Where are the electrons of As¹³⁺?

As¹³⁺ (calcium-like arsenic) has 20 electrons and a fixed nucleus, with H = Σᵢ(−½∇ᵢ² − 33/rᵢ) + W (continuum, nonrelativistic, atomic units), where W sums 1/rᵢⱼ over 190 pairs. Let n count the electrons within R of the nucleus. Bound ⟨n⟩ in an exact ground state, of energy E, for R = 0.065, 0.29 and 0.81 bohr.

Bounds are rounded outwards (lower ones down, upper ones up). The gap and percentages come from the printed numbers.

The Hartree–Fock determinant [Ar] 3d² ³F gives E ≤ −2157.7. So for any number t, a lower bound L on H + tn gives, in the ground state, t⟨n⟩ ≥ L − E ≥ L + 2157.7. Smearing the 20 electrons to Gaussians of width s lowers their repulsion, and their difference from a screening charge (charges q shaped like exp(−r²/a²)) has a positive Coulomb energy. Dropping that square gives Onsager's inequality W ≥ Σᵢu(rᵢ) − D, with u(r) = maxₛ[Σq erf(r/√(a² + s²))/r − 1/(√(2π)s)] and D = ΣΣqq′/√(π(a² + a′²)). That leaves independent electrons, whose lowest levels we add up. At t = 0, (q, a) = (2, 0.048), (6.9, 0.15), (11, 0.47) gives D ≤ 587.59 (the unrounded sum of self-energies near 33.2, 127, 103 and cross terms near 98.9, 52.5, 174). At a few radii, with one term for each Gaussian and the smeared electron's self-energy last, adding the terms as rounded:

r | best s | u(r) | screened charge 33 − ru
0.02 | 0.031 | 38 + 51 + 26 − 13 = 102 | 31.0
0.05 | 0.038 | 30.1 + 48.6 + 26.2 − 10.5 = 94.4 | 28.3
0.1 | 0.056 | 18.9 + 43.0 + 25.8 − 7.1 = 80.6 | 24.9
0.2 | 0.091 | 9.9 + 30.8 + 24.5 − 4.4 = 60.8 | 20.8
0.5 | 0.21 | 4.00 + 13.72 + 18.27 − 1.90 = 34.09 | 16.0
1 | 0.43 | 2.00 + 6.89 + 10.71 − 0.93 = 18.67 | 14.3

Lower bounds on the filled levels of −½∇² − 33/r + u are 1s² −449.22, 2s² −71.76, 2p⁶ −66.63, 3s² −21.11, 3p⁶ −19.27, 3d² −16.08, so E ≥ −1631.74 − 587.59 ≥ −2219.4. That gap, 61.7 or 2.9% of the upper bound's size, gets divided by t, so t can't be small, while a large t distorts the atom.

The term tn is a barrier of radius R for t > 0, which bounds the count from below, and a well for t < 0, which bounds it from above. The screening is refitted each time. The table has the best t tried from a round series, and, if that gives information, a smaller and a larger one.

R | t | L | count
0.065 | 150 | −1935.8 | ≥ 1.4
0.065 | 300 | −1693.8 | ≥ 1.5
0.065 | 700 | −1348.1 | ≥ 1.1
0.065 | −100 | −2432.2 | ≤ 2.8
0.065 | −200 | −2668.9 | ≤ 2.6
0.065 | −500 | −3609.1 | ≤ 3.0
0.29 | 20 | −2021.4 | ≥ 6.8
0.29 | 50 | −1749.4 | ≥ 8.1
0.29 | 100 | −1486.6 | ≥ 6.7
0.29 | −15 | −2376.4 | ≤ 14.6
0.29 | −30 | −2549.9 | ≤ 13.1
0.29 | −70 | −3159.9 | ≤ 14.4
0.81 | 7 | −2088.3 | ≥ 9.9
0.81 | 15 | −1956.8 | ≥ 13.3
0.81 | 30 | −1780.0 | ≥ 12.5
0.81 | −500 | −12198.2 | ≤ 20.1 (no information)

For the barrier of height 50 and radius 0.29, (q, a) = (2.1, 0.051), (5.6, 0.17), (12, 0.54) gives D ≤ 475.61 and, per electron, the lower bounds 1s² −413.13, 2s² −41.42, 2p⁶ −34.03, 3s² −17.65, 3p⁶ −15.99, 3d² −14.61, so H + tn ≥ −1273.74 − 475.61 ≥ −1749.4. Hence ⟨n⟩ ≥ (−1749.4 + 2157.7)/50 ≥ 8.1. Keeping the screening of t = 0 would give only 7.9.

For the well of depth 30 and radius 0.29, (q, a) = (1.9, 0.048), (9.7, 0.17), (8.3, 0.39) gives D ≤ 697.83 and, per electron, the lower bounds 1s² −470.74, 2s² −91.13, 2p⁶ −86.79, 3s² −21.31, 3d⁸ −20.61, so H + tn ≥ −1851.98 − 697.83 ≥ −2549.9. Hence ⟨n⟩ ≤ (−2549.9 + 2157.7)/(−30) ≤ 13.1. Keeping the screening of t = 0 would give only 13.6.

Taking the best rows, and that the count lies between 0 and 20:

R | subshells with ⟨r⟩ < R | determinant's count | certified count | enclosed charge 33 − ⟨n⟩
0.065 | 1s | 2.0 | 1.5 to 2.6 | 30.4 to 31.5
0.29 | 1s 2s 2p | 10.0 | 8.1 to 13.1 | 19.9 to 24.9
0.81 | 1s 2s 2p 3s 3p 3d | 19.0 | 13.3 to 20.0 | 13.0 to 19.7

The intervals span 55%, 50% and 35% of the determinant's counts. On average at most 6.7 electrons lie beyond 0.81 bohr.